O(2) quantum rotors on the anisotropic triangular lattice

Each site of the infinite anisotropic triangular lattice (parallel chains, joined by zigzag bonds) has a unit vector n with 2 components, whose squared angular momentum L² has levels l². A site has 2 chain bonds and 4 zigzag bonds.
H = ½ Σ L_i² − 0.02 Σ_chain n_i·n_j − 0.06 Σ_zigzag n_i·n_j.
Bound the ground-state energy per site, e.

Bounds are rounded outwards (lower ones down, upper ones up). Gaps come from the printed bounds.

Write the coupling as −0.14n·γn, where the matrix γ has 1/14 on chain bonds and 3/14 on zigzag bonds. Then −1 ≤ γ ≤ 1, and dropping L² gives e ≥ −0.14. Next give each bond the share |γ_ij| of its ends' kinetic energy. Its ground state is rotation invariant, and there it is |γ_ij| times the pendulum L² − 0.28 cos θ, with cos θ = n_i·n_j, which is tridiagonal on the zonal harmonics C_l, since cos θ C_l = ½(C_(l+1) + C_|l−1|). Its off-diagonal entries are negative, so putting any positive numbers in place of the C_l bounds it by the least ratio of a row's value to its C_l. Successive ratios C_l/C_(l−1) = 0.136, 0.036, 1, 1, … give at least −0.03813. The shares add up to ½ per site, so e ≥ −0.0191.

Completing a square gives L_i² ≥ div F_i − F_i² for any tangent field F_i. For a matrix B = b(γ), let F_i be the part of (Bn)_i tangent to the sphere, and s = n_i·(Bn)_i. Then L_i² ≥ B_ii − s + s² − (Bn)_i², and s² − s ≥ −1/4. What is left of H is a quadratic form in unit vectors, which its extreme eigenvalue bounds, so
e ≥ ½ tr b − 1/8 − ½ max(b² + 0.28γ),
with the trace taken per site and the maximum over −1 ≤ γ ≤ 1. Closed walks, with steps u = 1/14 and v = 3/14, give tr γ² = 2u² + 4v² = 19/98, tr γ³ = 12uv² = 27/686, tr γ⁴ = 6u⁴ + 48u²v² + 36v⁴ ≈ 0.0873, tr γ⁵ = 120u³v² + 240uv⁴ ≈ 0.0382 and tr γ⁶ = 20u⁶ + 360u⁴v² + 1260u²v⁴ + 400v⁶ ≈ 0.0527, while tr γ = 0.
b = 0.593 − 0.236γ has tr b = 0.593 and b² + 0.28γ = 0.351649 + 0.000104γ + 0.055696γ² ≤ 0.4075, so e ≥ −0.0323.
b = 0.582 − 0.255γ − 0.081γ² has tr b ≈ 0.56630 and b² + 0.28γ = 0.338724 − 0.01682γ − 0.029259γ² + 0.04131γ³ + 0.006561γ⁴ ≤ 0.3406, so e ≥ −0.0122.
b = 0.573 − 0.247γ − 0.073γ² − 0.033γ³ has tr b ≈ 0.55755 and b² + 0.28γ = 0.328329 − 0.003062γ − 0.022649γ² − 0.001756γ³ + 0.021631γ⁴ + 0.004818γ⁵ + 0.001089γ⁶ ≤ 0.3285, so e ≥ −0.0105.
The spherical model's b = √(0.3104 − 0.28γ) has tr b ≥ 0.54268 by Gauss quadrature, so e ≥ −0.0089.

From above, independent rotors with |ψ|² = exp(κ cos θ) have ⟨cos θ⟩ = m(κ) = I₁(κ)/I₀(κ) and energy (1/8)κm − 0.14m². No κ that was tried goes below 0. Let h = 0.28γn. The Jastrow state |ψ|² = exp(½β Σ n·h) has, by parts, the energy ((1/8)β − ½)⟨n·h⟩. Take β = 1.9. Given the neighbours, n·h has the mean |h|m(β|h|). As m(x)/x falls, |h| ≤ 0.28, and ⟨h²⟩ ≥ 0.0152 by Griffiths' inequality, ⟨n·h⟩ ≥ (19/350)m(0.532) ≥ 0.01395, and e ≤ −0.0036.

The table collects the lower bounds, by the degree of b. Gaps to −0.0036 are relative to the best trial state's |e|, 0.0036.
method | e ≥ | gap | seconds
single bonds | −0.0191 | 431% | –
degree 1 | −0.0323 | 797% | 0.007
degree 2 | −0.0122 | 239% | 0.008
degree 3 | −0.0105 | 192% | 0.01
degree 5 | −0.0092 | 156% | 0.02
degree 8 | −0.0089 | 147% | 0.04
square root | −0.0089 | 147% | 0.2
So −0.0089 ≤ e ≤ −0.0036. Second-order perturbation theory gives −(0.0004 + 2 × 0.0036)/2 ≈ −0.0038, which isn't excluded. Spin waves give −0.14 + 1/2 × 0.510 ≈ 0.12, above a trial state.

With the coupling scaled, and the better lower bound's gap relative to the size of the upper bound:
factor | e ≥ (bonds) | e ≥ (square root) | e ≤ | state | gap
1/8 | −0.000307 | −0.000121 | −0.000059 | Jastrow | 105%
1/4 | −0.001226 | −0.000491 | −0.000236 | Jastrow | 108%
1/2 | −0.00487 | −0.00203 | −0.00094 | Jastrow | 116%
2 | −0.0700 | −0.0441 | −0.0134 | Jastrow | 229%
4 | −0.227 | −0.175 | −0.098 | product | 79%
16 | −1.526 | −1.345 | −1.241 | product | 8.4%